Free energy of the Ising ferromagnet on the triakis triangular lattice with two types of bond

The infinite triakis triangular lattice has sites A, B and C in each cell (x,y). With a bare letter meaning cell 0, the bonds of type 1 are the translates of A–B, A–B(−1,0), A–B(0,−1), B–B(1,0), B–B(0,1), B–C, B–C(−1,0) and B–C(0,−1); those of type 2 are the translates of B–B(1,−1). Each site has a spin + or −, and δᵢⱼ is 1 for equal spins and 0 otherwise. The Boltzmann weight has a factor (3/2)^δᵢⱼ for each bond of type 1 and 6^δᵢⱼ for each bond of type 2. Up to a shift of the energy's zero, that is H = −ΣJσᵢσⱼ with βJ₁ = 0.203 and βJ₂ = 0.896. Z sums these weights on a box of N sites with free boundaries. Bound p = lim (ln Z)/N, which is −βf per site.

Bounds are rounded outwards (lower ones down, upper ones up), and the gaps between them come from the printed numbers.

Give the states +, − independent probabilities (3/13, 10/13) on A and C; (1/440, 439/440) on B. By Gibbs–Bogoliubov, p is at least any state's entropy plus its mean log weight, here 0.3655 + 2.1997 ln(3/2) + 0.3318 ln 6, so p ≥ 1.8519.

Order the sites by y, then x, then letter, and write the weight as a product of one factor W per site, which depends on that site and on a few earlier ones, its shield. Summing over the last site turns its W into a number R(shield), and so on backwards, so each site multiplies Z by between min R and max R. Moving a positive factor from some sites in one W to their translates in another leaves p unchanged, and can make R more even. Each site is numbered 0, and its shield 1, 2, … is the first k of its list, but always includes those before the semicolon, with which it interacts.
A: B(−1,0), B(0,−1); B(1,−1), C(−1,0), C(0,−1), B(2,−1), C(1,−1), B(3,−1), B(−2,0), C(−2,0), C(2,−1)
B: A, C(−1,0), B(−1,0), B(1,−1), C(0,−1), B(0,−1); B(2,−1), C(1,−1), B(3,−1), B(−2,0), C(−2,0)
C: B; B(2,−1), B(1,−1), C(1,−1), B(3,−1), B(−1,0), C(2,−1), C(−1,0), B(4,−1), B(−2,0), C(3,−1)
Shield states are listed up to reversing all spins.

With nothing moved, only the sites that interact with site 0 matter.
A: W = (3/2)^(δ₀₁ + δ₀₂), so R(++) = 9/4 + 1 = 13/4, R(+−) = 2×3/2 = 3.
B: W = (3/2)^(δ₀₁ + δ₀₂ + δ₀₃ + δ₀₅ + δ₀₆) · 6^δ₀₄. The 32 sums run from R(+++−++) = 243/32 + 6 = 435/32 to R(++++++) = 729/16 + 1 = 745/16.
C: W = (3/2)^δ₀₁, and R = 3/2 + 1 = 5/2 always.
Hence 3 × 435/32 × 5/2 ≤ e^(3p) ≤ 13/4 × 745/16 × 5/2, and 1.541 ≤ p ≤ 1.979.

At k = 1, move factors from 1,6 of B to 0,2 of A; 3,6 of B to 0,4 of B; 4,5 of B to 0,2 of B; 2,3 of B to 0,1 of C and 5,6 of B to 0,1 of C.
A: W = (3/2)^(δ₀₁ + δ₀₂) · (4/3)^δ₀₂, so R(++) = 3 + 1 = 4, R(+−) = 3/2 + 2 = 7/2.
B: W = (3/2)^(δ₀₁ + δ₀₂ + δ₀₃ + δ₀₅ + δ₀₆) · 6^δ₀₄ · (3/4)^δ₁₆ · (5/6)^(−δ₀₂ + δ₀₄ − δ₃₆ + δ₄₅) · (4/5)^(δ₂₃ + δ₅₆). The 32 sums run from R(+−−+++) = 6.750 + 1.080 = 7.830 to R(++++−+) = 21.87 + 1.08 = 22.95.
C: W = (3/2)^δ₀₁ · (5/4)^(2δ₀₁), and R = 75/32 + 1 = 107/32 always.
Hence, rounding outwards, 7/2 × 7.830 × 107/32 ≤ e^(3p) ≤ 4 × 22.95 × 107/32, and 1.505 ≤ p ≤ 1.909.

At k = 3, move factors from 1,4 of B to 0,3 of A; 4,5 of B to 0,2 of B; 4,6 of B to 0,3 of B; 2,3 of B to 0,1 of C and 2,4 of B to 0,2 of C.
A: W = (3/2)^(δ₀₁ + δ₀₂) · (4/3)^δ₀₃, so R(+++) = 3 + 1 = 4, R(++−) = 9/4 + 4/3 = 43/12, R(+−+) = R(+−−) = 2 + 3/2 = 7/2.
B: W = (3/2)^(δ₀₁ + δ₀₂ + δ₀₃ + δ₀₅ + δ₀₆) · 6^δ₀₄ · (3/4)^(−δ₀₂ + δ₁₄ + δ₄₅) · (5/4)^(δ₀₃ − δ₄₆) · (7/8)^δ₂₃ · (3/5)^δ₂₄. The 32 sums run from R(+−−++−) = 6.6445 + 2.7686 ≈ 9.413 to R(++++++) = 17.94 + 0.24 = 18.18.
C: W = (3/2)^δ₀₁ · (8/7)^δ₀₁ · (5/3)^δ₀₂, so R(+++) = R(++−) = 20/7 + 1 = 27/7, R(+−+) = R(+−−) = 12/7 + 5/3 = 71/21.
Hence, rounding outwards, 7/2 × 9.413 × 71/21 ≤ e^(3p) ≤ 4 × 18.18 × 27/7, and 1.571 ≤ p ≤ 1.879.

Next, arbitrary moved factors are optimized for each side separately, the lower one by a local search, which tries breaking the symmetry only up to k = 9. The upper bound is then the Markov entropy decomposition, which replaces the entropy per site by that of a site given its shield. Gaps are relative to Δ = p − 1.5324, the gain over uniformly random states, which is 0.320 at the midpoint of the best bounds.
k | shield states | p ≥ | p ≤ | gap/Δ | time
1 | 35 | 1.852 | 1.895 | 13% | 0.2 s
2 | 36 | 1.852 | 1.870 | 5.6% | 0.3 s
3 | 40 | 1.852 | 1.869 | 5.3% | 0.4 s
4 | 48 | 1.852 | 1.863 | 3.4% | 0.4 s
5 | 64 | 1.8521 | 1.8608 | 2.7% | 0.4 s
7 | 192 | 1.8521 | 1.8544 | 0.72% | 0.8 s
9 | 768 | 1.85218 | 1.85284 | 0.21% | 6 s
11 | 3,072 | 1.85218 | 1.85248 | 0.094% | 27 s

Adding B(2,−1) for C at k = 2 divides the gap by 2.4. The table's best lower bound uses factors that break the symmetry as the product state does. The symmetric ones found give only 1.719. The Bethe approximation, 1.85229, is not excluded by the bounds. At k = 7, the upper bound is 1.979 with nothing moved, no better with one-site factors, 1.8551 with pairs, no better with triples and 1.8544 with four-site factors, as with all factors.

The local distribution that attains the k = 11 upper bound has, uncertified, ⟨δᵢⱼ⟩ = 0.825 on type 1 and ⟨δᵢⱼ⟩ = 0.994 on type 2, against 0.825 and 0.995 in the product state. With the weight 6^(δᵢⱼ) changed to w^(δᵢⱼ), the bounds on p are these.
w | product state ≥ | k = 7 ≥ | k = 7 ≤
5/2 | 1.562 | 1.564 | 1.575
4 | 1.717 | 1.7178 | 1.7226
5 | 1.791 | 1.7917 | 1.7948
6 | 1.851 | 1.8521 | 1.8544
8 | 1.947 | 1.9477 | 1.9490
10 | 2.021 | 2.02198 | 2.02281
20 | 2.252 | 2.25287 | 2.25309